5 to 52 fermions held together by an exponential well in two dimensions

N identical fermions move in the two-dimensional continuum at zero total momentum, with H = Σpᵢ²/2m + Σv(rᵢⱼ) over all pairs and v(r) = −4 exp(−r). Units are ħ = m = 1. They have three spin states. Bound the bottom E of the spectrum when these hold 3 + 1 + 1, 3 + 2 + 1, 10 + 7 + 5 or 21 + 19 + 12 particles.

Bounds are rounded outwards (lower ones down, upper ones up), with each boson energy in the summary rounded up. Gaps come from the printed numbers.

Pairs. At zero total momentum H is the sum over pairs of ap² + v with a = 2/N (Hall–Post), so an even pair is above that operator's lowest even level, and an odd pair above its lowest odd one (0 if there is none). Even pairs outnumber odd ones by at most Σ(column − row) over the Young diagram whose columns are the spin populations.
Stars. H is also half the sum, over each choice of a central particle, of the others moving independently around it in ap² + v with a = 1/(N − 1) (Lévy-Leblond). They must fill its levels by Pauli's rule. Let Fₙ be the sum of the lowest n states; labels such as 1p count the levels within a partial wave. A spin state with n particles then contributes [(N − n)Fₙ + nFₙ₋₁]/2.
Upper bounds come from determinants of oscillator orbitals, the lowest being exp(−r²/2s), filled in the order x, y, xx, xy, …. With Q quanta, their internal kinetic energy is (Q + (N − 1))/2s, and their potential energy is a sum of Talmi integrals Iₖ, the means of v in the densities r²ᵏ exp(−r²/2s). As v is concave in r², any tangent α + λr² lies above it, and that solvable problem bounds E from the same side (envelope theory).

N = 3 + 1 + 1. At a = 2/5 the even and odd levels are at least −1.500 and −0.433. The diagram gives 0, so at least 5 of the 10 pairs are odd, and E ≥ 5 × (−1.500) + 5 × (−0.433) ≥ −9.67. At a = 1/4 the lowest states are at or above −1.776 (1s) and −0.736 (1p ×2), so E ≥ F₃ + 1.5 F₂ + 4 F₁ = 1 × (−3.248) + 1.5 × (−2.512) + 4 × (−1.776) ≥ −14.12. The determinant has Q = 2 and ⟨H⟩ = 3/s + 5I₀ + 5I₁. At s = 0.461, I₀, I₁, … ≈ −1.8691, −1.2344, so ⟨H⟩ ≈ 6.5076 − 15.5175 and E ≤ −9.00. The tangent at r = 1.11 has α ≈ −2.050 and λ ≈ 0.5938, so E ≤ 10α + 6√(10λ) ≤ −5.87.

N = 3 + 2 + 1. At a = 1/3 the even and odd levels are at least −1.608 and −0.547. The diagram gives 0, so on average at least 7.5 of the 15 pairs are odd, and E ≥ 7.5 × (−1.608) + 7.5 × (−0.547) ≥ −16.17. At a = 1/5 the lowest states are at or above −1.901 (1s) and −0.885 (1p ×2), so E ≥ 1.5 F₃ + 3.5 F₂ + 3.5 F₁ = 1.5 × (−3.671) + 3.5 × (−2.786) + 3.5 × (−1.901) ≥ −21.92. The determinant has Q = 3 and ⟨H⟩ = 4/s + 7I₀ + 7I₁ + I₂. At s = 0.409, I₀, I₁, … ≈ −1.9448, −1.3148, −0.97685, so ⟨H⟩ ≈ 9.78 − 23.79 and E ≤ −14.01. The tangent at r = 1.08 has α ≈ −2.092 and λ ≈ 0.6289, so E ≤ 15α + 8√(12λ) ≤ −9.40.

N = 10 + 7 + 5. At a = 1/11 the even and odd levels are at least −2.306 and −1.410. The diagram gives −59, so at least 145 of the 231 pairs are odd, and E ≥ 86 × (−2.306) + 145 × (−1.410) ≥ −402.8. At a = 1/21 the lowest states are at or above −2.593 (1s), −1.810 (1p ×2), −1.386 (2s), −1.247 (1d ×2), −0.974 (2p ×2) and −0.817 (1f ×2), so E ≥ 6 F₁₀ + 5 F₉ + 7.5 F₇ + 3.5 F₆ + 8.5 F₅ + 2.5 F₄ = 6 × (−13.675) + 5 × (−12.858) + 7.5 × (−11.067) + 3.5 × (−10.093) + 8.5 × (−8.846) + 2.5 × (−7.599) ≥ −358.9. The determinant has Q = 37 and ⟨H⟩ = 29/s + ⟨V⟩. At s = 0.192, ⟨H⟩ ≈ 151.04 − 397.66 and E ≤ −246.6. The tangent at r = 0.97 has α ≈ −2.252 and λ ≈ 0.7816, so E ≤ 231α + 58√(44λ) ≤ −180.0.

N = 21 + 19 + 12. At a = 1/26 the even and odd levels are at least −2.678 and −1.933. The diagram gives −404, so at least 865 of the 1326 pairs are odd, and E ≥ 461 × (−2.678) + 865 × (−1.933) ≥ −2907. At a = 1/51 the lowest states are at or above −2.920 (1s), −2.289 (1p ×2), −1.918 (2s), −1.813 (1d ×2), −1.548 (2p ×2), −1.428 (1f ×2), −1.292 (3s), −1.229 (2d ×2), −1.108 (1g ×2), −1.037 (3p ×2), −0.956 (2f ×2), −0.852 (4s) and −0.837 (1h ×2), so E ≥ 15.5 F₂₁ + 10.5 F₂₀ + 16.5 F₁₉ + 9.5 F₁₈ + 20 F₁₂ + 6 F₁₁ = 15.5 × (−30.635) + 10.5 × (−29.798) + 16.5 × (−28.946) + 9.5 × (−27.990) + 20 × (−21.515) + 6 × (−20.286) ≥ −2084. The determinant has Q = 158 and ⟨H⟩ = 104.5/s + ⟨V⟩. At s = 0.121, ⟨H⟩ ≈ 864 − 2348 and E ≤ −1484. The tangent at r = 0.937 has α ≈ −2.3014 and λ ≈ 0.83629, so E ≤ 1326α + 209√(104λ) ≤ −1102.

Summary. The first bound puts every pair in the even level. The gap is between the best lower bound and the upper one, relative to the size of the lower bound.
N | no Pauli rule | parity | stars | upper bound | gap
3 + 1 + 1 | −15.00 | −9.67 | −14.12 | −9.00 | 6.9% (parity)
3 + 2 + 1 | −24.12 | −16.17 | −21.92 | −14.01 | 13% (parity)
10 + 7 + 5 | −532.7 | −402.8 | −358.9 | −246.6 | 31% (stars)
21 + 19 + 12 | −3552 | −2907 | −2084 | −1484 | 29% (stars)
Subtracting the energy of a Gaussian state of as many bosons proves that antisymmetry costs at least −9.67 + 14.72 = 5.05 for N = 5, −16.17 + 23.76 = 7.59 for N = 6, −358.9 + 529.7 = 170.8 for N = 22 and −2084 + 3539 = 1455 for N = 52.